Electrons at fillings 1/7, 1/3 and 1/2 of the lowest Landau level, with Yukawa repulsion

Spin-polarized electrons on the infinite plane are confined to the lowest Landau level, with ν particles per flux quantum. Lengths are in magnetic lengths ℓ, and energies in e²/ℓ. The pair potential is v(r) = exp(−r)/r, with transform v̂(k) = 2π/√(k² + 1). We bound ε, the least interaction energy per particle less the uniform mean field, in this projected model.

Bounds are rounded outwards: lower ones and their terms down, and upper ones (the trial states' energies) up. Gaps and percentages come from the printed numbers.

The guiding centres Rⱼ have a structure factor s = ⟨|Σⱼ exp(ik·Rⱼ)|²⟩/N ≥ 0, averaged over angles and without the mean density's peak. Write x = k² and [f] = ∫s f exp(−x/2) dx. A particle has on average aₘ = 2ν − 2(−1)ᵐ + [Lₘ] ≥ 0 partners of relative angular momentum m, with Laguerre's Lₘ(x). The statistics make aₘ = 0 for even m. With U = v̂/(4π), ε = ε₀ + [U]/2, where ε₀ = −½∫U exp(−x/2) dx = −0.327840, rounded down. Since s ≥ 0, any W ≤ U has [W] ≤ [U]. A certificate is a W whose moment the constraints bound from below. Interval arithmetic proves each inequality for all x > 0.

Those are the pair constraints. For three-fermion operators O, ⟨O†O + OO†⟩ ≥ 0 gives matrix conditions on the same unknowns. T2 is for a pair with odd m and a hole with angular momentum j about it, up to some m + j. Its diagonal is aₘ/4 + [ψ] ≥ 1, where ψ = 2(i!/(i + l)!) xˡ Lᵢ⁽ˡ⁾(x)² exp(−x/2), i = min(m, j) and l = |m − j|. T1 is for three particles, up to some total angular momentum, and starts with 3a₁ + a₃ ≥ 16 − 16/(3ν).

ν = 1/7. Use T2 for m = 3 and j = 4, with ψ = (1/2)x(4 − 6x + 2x² − (1/6)x³)² exp(−x/2).
W = 0.36L₀ + 0.058L₁ + 0.015L₂ + 0.00425L₃ + 0.001ψ = 0.43725 − 0.10075x + 0.02775x²/2 − 0.00425x³/6 + 0.001ψ ≤ U

x | 0.5 | 1 | 1.5 | 2 | 4 | 7 | 10.5 | 15
U | 0.4082 | 0.3536 | 0.3162 | 0.2887 | 0.2236 | 0.1768 | 0.1474 | 0.1250
W | 0.3907 | 0.3497 | 0.3154 | 0.2862 | 0.2114 | 0.1698 | 0.1163 | −0.1793

So [W] = 0.6265 − 0.8745ν + 0.058a₁ + 0.004a₃ + 0.001(a₃/4 + [ψ] − 1), and ε ≥ −0.327840 + 0.250785 = −0.077055.

ν = 1/3. Use T2 for m = 1 and j = 2, with ψ = x(2 − x)² exp(−x/2). The optimum with pair constraints alone violates it, with a₁/4 + [ψ] = 0.851.
W = 0.3441L₀ + 0.0473L₁ + 0.0081L₂ + 0.001L₃ + 0.0048ψ = 0.4005 − 0.0665x + 0.0111x²/2 − 0.001x³/6 + 0.0048ψ ≤ U

x | 0.5 | 1 | 2.4 | 4 | 5.7 | 12.5
U | 0.4082 | 0.3536 | 0.2712 | 0.2236 | 0.1932 | 0.1361
W | 0.3728 | 0.3423 | 0.2711 | 0.2230 | 0.1926 | 0.1237

So [W] = 0.6126 − 0.801ν + 0.0461a₁ + 0.001a₃ + 0.0048(a₁/4 + [ψ] − 1), and ε ≥ −0.32784 + 0.17280 = −0.15504.

ν = 1/2. Use T2 for m = 1 and j = 4, with ψ = (1/12)x³(4 − x)² exp(−x/2). The optimum with pair constraints alone violates it, with a₁/4 + [ψ] = 0.560.
W = 0.327L₀ + 0.0485L₁ + 0.005L₂ + 0.015L₃ + 0.014ψ = 0.3955 − 0.1035x + 0.05x²/2 − 0.015x³/6 + 0.014ψ ≤ U

x | 0.5 | 1 | 2 | 2.9 | 4 | 5.4 | 7 | 10
U | 0.4082 | 0.3536 | 0.2887 | 0.2532 | 0.2236 | 0.1976 | 0.1768 | 0.1508
W | 0.3511 | 0.3209 | 0.2822 | 0.2527 | 0.2215 | 0.1961 | 0.1473 | −0.3565

So [W] = 0.2355 + 0.014(a₁/4 + [ψ] − 1) + 0.015(3a₁ + a₃ − 16/3), and ε ≥ −0.32784 + 0.11775 = −0.21009.

Upper bounds come from Hartree–Fock states. Uniform occupation gives νε₀, and each density wave adds its direct energy less its exchange. Laughlin's 1/p state has aₘ = 0 for m < p, so its energy is at most the largest that the constraints then allow. One crystal that converged poorly is left out.

State | ν = 1/7 | ν = 1/3 | ν = 1/2
uniform occupation | −0.04683 | −0.1092 | −0.1639
stripes | −0.06579 (period 4.7) | −0.1360 (period 3.9) | −0.1865 (period 3.8)
triangular Wigner crystal | −0.07029 | −0.1436 | −0.1891
Laughlin fluid | −0.06798 (1/7) | −0.1442 (1/3) | –
triangular crystal of 2-particle bubbles | – | −0.1250 | −0.1838
domains of Laughlin's 1/3 and 2/3 | – | – | −0.1776

Optimized lower bounds follow, first from the pair constraints up to a given m, and last with one group of them left out.

Constraints | ν = 1/7 | ν = 1/3 | ν = 1/2 | Time
s ≥ 0 alone | −0.32784 | −0.3279 | −0.3279 | –
m ≤ 1 | −0.09311 | −0.1612 | −0.2161 | 0.02 s
m ≤ 3 | −0.07565 | −0.1556 | −0.2161 | 0.03 s
m ≤ 5 | −0.07205 | −0.1556 | −0.2161 | 0.03 s
m ≤ 7 | −0.07113 | −0.1556 | −0.2134 | 0.05 s
m ≤ 11 | −0.07086 | −0.1552 | −0.2132 | 0.06 s
m ≤ 15 | −0.07086 | −0.1550 | −0.2132 | 0.07 s
m ≤ 19 | −0.07085 | −0.1550 | −0.2132 | 0.08 s
pairs and T1 to 15 | −0.07085 | −0.1550 | −0.2062 | 0.2 s
pairs and T2 to 4 | −0.07085 | −0.1545 | −0.2125 | 0.1 s
pairs and T2 to 10 | −0.07085 | −0.1527 | −0.2020 | 0.2 s
pairs and T1 to 15 and T2 to 16 | −0.07084 | −0.1525 | −0.2016 | 0.6 s
m ≤ 19 without the statistics' zeros | −0.07086 | −0.1555 | −0.2157 | –
m ≤ 19 without aₘ ≥ 0 | −0.13147 | −0.1752 | −0.2133 | –

With gaps relative to the best trial state's gain over uniform occupation:
At ν = 1/7, −0.07084 ≤ ε ≤ −0.07029 (2.3%); T1 and T2 close 1.8% of the gap that pairs leave.
At ν = 1/3, −0.1525 ≤ ε ≤ −0.1442 (24%); T1 and T2 close 23% of the gap that pairs leave.
At ν = 1/2, −0.2016 ≤ ε ≤ −0.1891 (50%); T1 and T2 close 48% of the gap that pairs leave.

The first amplitudes at the relaxations' optima are uncertified, and 0 means under 0.0005.

m | 1 | 3 | 5 | 7
pseudopotential Vₘ | 0.0684 | 0.0116 | 0.00350 | 0.00135
ν = 1/7: aₘ with pair constraints | 0 | 0 | 0 | 0
with T1 and T2 | 0 | 0 | 0 | 0
in the best trial state | 0 | 0.01 | 0.10 | 0.39
ν = 1/3: aₘ with pair constraints | 0 | 0.38 | 4.96 | 0.89
with T1 and T2 | 0 | 1.44 | 2.46 | 1.39
ν = 1/2: aₘ with pair constraints | 0.17 | 4.65 | 1.55 | 0
with T1 and T2 | 0.71 | 3.20 | 2.05 | 1.24
in the best trial state | 1.17 | 2.58 | 1.99 | 1.50